Weighted clusters for the spin-1/2 Heisenberg model in a field on the J₁–J₂ hyperoctagon lattice, J = (1, 0.2), h = 1

Spins 1/2 sit on the infinite J₁–J₂ hyperoctagon lattice. Its 3D cell has four sites (A1 to A4), and A2(0,1,0) is A2 shifted by (0,1,0) cells. Each cell's 18 bonds form two symmetry classes:
class 1, J₁ = 1: A1–A2(0,1,0), A1–A3(0,0,−1), A1–A4, A2–A3(1,0,0), A2–A4, A3–A4 (first neighbours, making a connected net)
class 2, J₂ = 0.2: A1–A2, A1–A2(−1,0,−1), A1–A3, A1–A3(1,1,0), A1–A4(0,1,0), A1–A4(0,0,−1), A2–A3, A2–A3(0,−1,−1), A2–A4(1,0,0), A2–A4(0,−1,0), A3–A4(−1,0,0), A3–A4(0,0,1) (second neighbours, making separate nets)
H = Σ J Sᵢ·Sⱼ − h Σ Sᶻᵢ counts each bond once, with h = 1 and ħ = 1. Bound the ground-state energy per site, e.

Bounds are rounded outwards (lower ones down, upper ones up). Gaps and percentages come from the printed numbers.

Let c₁, c₂ be the means of ⟨S·S⟩ over each class and m that of ⟨Sᶻ⟩ over the sites. Then e = 1.5 c₁ + 0.6 c₂ − m. Let each bond take the field (5/21)|J| from each end. One bond splits by its total Sᶻ, with levels −0.75, 0.25, 1/84, 41/84 in class 1; −0.15, 0.05, 1/420, 41/420 in class 2. Term by term, e ≥ −(3/2) × 0.75 − 3 × 0.15 = −1.5750.

Any state bounds e from above. These repeat a unit along the given cell vectors, perhaps with commuting or disjoint gates on top, so that interval arithmetic can evaluate them on the infinite lattice.
optimized unit | repeated by | e ≤
20 unentangled spins | (2,2,1) (1,0,1) (0,1,2) | −0.3132
twelve spins with 54 commuting gates exp(−iθSᶻSᶻ), one a bond, in local axes | (1,1,−1) (1,0,1) (0,1,1) | −0.4503
one 16-site cluster | (1,1,2) (1,−1,0) (0,1,−1) | −0.4684
one 16-site cluster joined by four 4-site gates | (1,1,2) (1,−1,0) (0,1,−1) | −0.4948

For Anderson's cluster bound, spread one cell's total couplings, 6 for c₁, 2.4 for c₂ and −4 for m, over the matching terms in a cluster, to make an operator W. Averaged over its symmetry copies, ⟨W⟩ = 4e in the ground state, so e ≥ λ/4 for its lowest eigenvalue λ. The weights can be tuned, and other terms added with weights that cancel over equivalent places, since neither changes that average. These are six of 50 clusters tried with tuned weights, each the best trade-off of bound and simplicity in its size range, except V, picked as a weaker contrast:
I, a tetrahedron with one of its 18 neighbours: A1, A2, A3, A4, A1(0,−1,0)
II, a class-1 bond with four of its twelve neighbours: A1, A2(0,1,0), A4, A3(0,0,−1), A4(0,1,0), A3(1,1,0)
III, A1 with seven of its nine neighbours: A1, A2(0,1,0), A4, A3(0,0,−1), A2, A2(−1,0,−1), A3, A4(0,0,−1)
IV, a triangle with nine of its 15 neighbours: A1, A2, A4, A3, A3(1,0,0), A3(0,0,−1), A1(0,−1,0), A2(0,1,0), A1(1,0,1), A2(−1,0,−1), A4(1,0,0), A4(0,0,−1)
V, A1 with three of its nine neighbours and eight further sites: A1, A4, A2(0,1,0), A3(0,0,−1), A2(−1,0,0), A2(0,0,−1), A3(1,0,0), A3(0,1,0), A4(1,1,0), A4(−1,0,−1), A1(1,0,0), A1(−1,0,0)
VI, a class-1 bond with its twelve neighbours: A1, A2(0,1,0), A4, A3(0,0,−1), A4(0,1,0), A3(1,1,0), A3, A3(0,1,0), A4(0,0,−1), A4(1,1,0), A2, A1(0,1,0), A2(−1,0,−1), A1(1,1,1)

The table has certified lower bounds on e, with the number of free weights in brackets. The gap is from a row's best bound to the best trial state's energy, relative to that energy's magnitude, 0.4948.
cluster | sites | bonds by class | equal weights | tuned weights | added pair terms | added three-site terms | gap | seconds
I | 5 | 4+4 | −0.7272 | −0.5667 (10) | −0.5660 (22) | −0.5534 (45) | 12% | 0.3
II | 6 | 5+6 | −0.7355 | −0.5475 (3) | −0.5438 (7) | −0.5409 (12) | 9.3% | 0.7
III | 8 | 7+9 | −0.6891 | −0.5389 (11) | −0.5371 (29) | −0.5327 (86) | 7.7% | 2
IV | 12 | 11+15 | −0.6633 | −0.5318 (18) | −0.5298 (66) | not run | 7.1% | 10
V | 12 | 3+15 | −0.9139 | −0.5787 (5) | −0.5787 (13) | −0.5787 (31) | 17% | 4
VI | 14 | 13+18 | −0.6776 | −0.5264 (10) | −0.5257 (40) | not run | 6.2% | 18
On VI, tuned weights close 83% of the gap from −0.6776 and added pair terms 0.38%. The 8 sites of III beat the 12 of V by 0.046.

Number the sites of VI from 1 to 14. Each row's terms share its weight evenly.
for | terms | equal weight | mean in a ground state of that W | tuned weight
c₁ | 1–2 | 6/13 | 0.119 | 1.138
c₁ | 1–3, 1–4, 2–5, 2–6 | 24/13 | −0.365 | 3.113
c₁ | 3–7, 4–9, 5–8, 6–10 | 24/13 | −0.425 | 0.875
c₁ | 3–11, 4–13, 5–12, 6–14 | 24/13 | −0.425 | 0.874
c₂ | 1–5, 1–6, 2–3, 2–4 | 8/15 | −0.095 | 0.915
c₂ | 1–7, 1–9, 2–8, 2–10 | 8/15 | 0.212 | 0.393
c₂ | 1–11, 1–13, 2–12, 2–14 | 8/15 | 0.212 | 0.393
c₂ | 3–4, 5–6 | 4/15 | 0.105 | 0.435
c₂ | 7–11, 8–12, 9–13, 10–14 | 8/15 | 0.250 | 0.264
m | 1, 2 | −4/7 | 0.349 | −1.894
m | 3, 4, 5, 6 | −8/7 | −0.240 | −1.647
m | 7, 8, 9, 10 | −8/7 | 0.408 | −0.23
m | 11, 12, 13, 14 | −8/7 | 0.408 | −0.229
Equal weights let c₁ be −0.425 on 3–7 but 0.119 on the equivalent 1–2. Tuning gives these two terms the weights 0.22 and 1.1, and both means become −0.308 in a mixture of the tuned W's lowest states. For total Sᶻ = −2, −1, 0, 1, 2, W's lowest levels are −2.0856, −2.0964, −2.1056, −2.1055, −2.1042, and no other sector goes below the least of them. With these rounded weights, interval Cholesky factorization proves W ≥ −2.1057, so e ≥ −0.5265. The table's −0.5264 comes from a separate certificate, with the weights tuned to seven decimals.

That optimum still tells apart operators that the lattice makes equivalent. Added terms equalize the set below, the best of up to four tried, using two of the 30 further free weights.
added terms | mean beforehand | weight
SˣSˣ + SʸSʸ on 3–8, 4–10, 5–7, 6–9 | 0.011 | 0.008
SˣSˣ + SʸSʸ on 3–14, 4–12, 5–13, 6–11 | 0.011 | 0.008
SˣSˣ + SʸSʸ on 7–13, 8–14, 9–11, 10–12 | −0.044 | −0.016
The 13 earlier weights are now 1.121, 3.085, 0.898, 0.896, 0.878, 0.411, 0.408, 0.432, 0.271, −1.884, −1.65, −0.233, −0.233. With this rounding, W ≥ −2.1049, so e ≥ −0.5263, a gain of 0.0002. The table's −0.5257 comes from a separate certificate, with all 40 free weights tuned to seven decimals.

The best lower bound is the table's entry for VI with added pair terms, whose certificate isn't printed. So −0.5257 ≤ e ≤ −0.4948, which is 0.1816 to 0.2125 below the unentangled state's −0.3132. Diagonalizing 16 sites with periods (1,1,2) (1,−1,0) (0,1,−1) gives an uncertified −0.5059.
uncertified mean | optimum of cluster VI | best trial state | difference × coefficient in e
c₁ | −0.3108 | −0.3129 | −0.0032
c₂ | 0.0965 | 0.1369 | 0.0242
m | 0.1173 | 0.1076 | 0.0097
The last column adds up to 0.0307, which differs from cluster VI's gap of 0.0309 owing to rounding.

Retuning cluster IV, without added terms, at other values of h gives these bounds, beside its uncertified means:
h | e ≥ | c₁ | c₂ | m
0.25 | −0.4774 | −0.35 | 0.10 | 0.03
0.5 | −0.4887 | −0.35 | 0.10 | 0.06
0.75 | −0.5072 | −0.33 | 0.09 | 0.09
1.25 | −0.5632 | −0.30 | 0.09 | 0.14
1.5 | −0.6009 | −0.27 | 0.09 | 0.16
2 | −0.6960 | −0.22 | 0.10 | 0.22
Used as a trial state at another h, the original ground state has energy e + (−m)(h − 1), which can't be below that row's bound. Since e ≤ −0.4948, h = 2 gives m ≤ (−0.6960 + 0.4948)/(−1) ≤ 0.202 and h = 0.25 gives m ≥ (−0.4774 + 0.4948)/0.75 ≥ 0.023.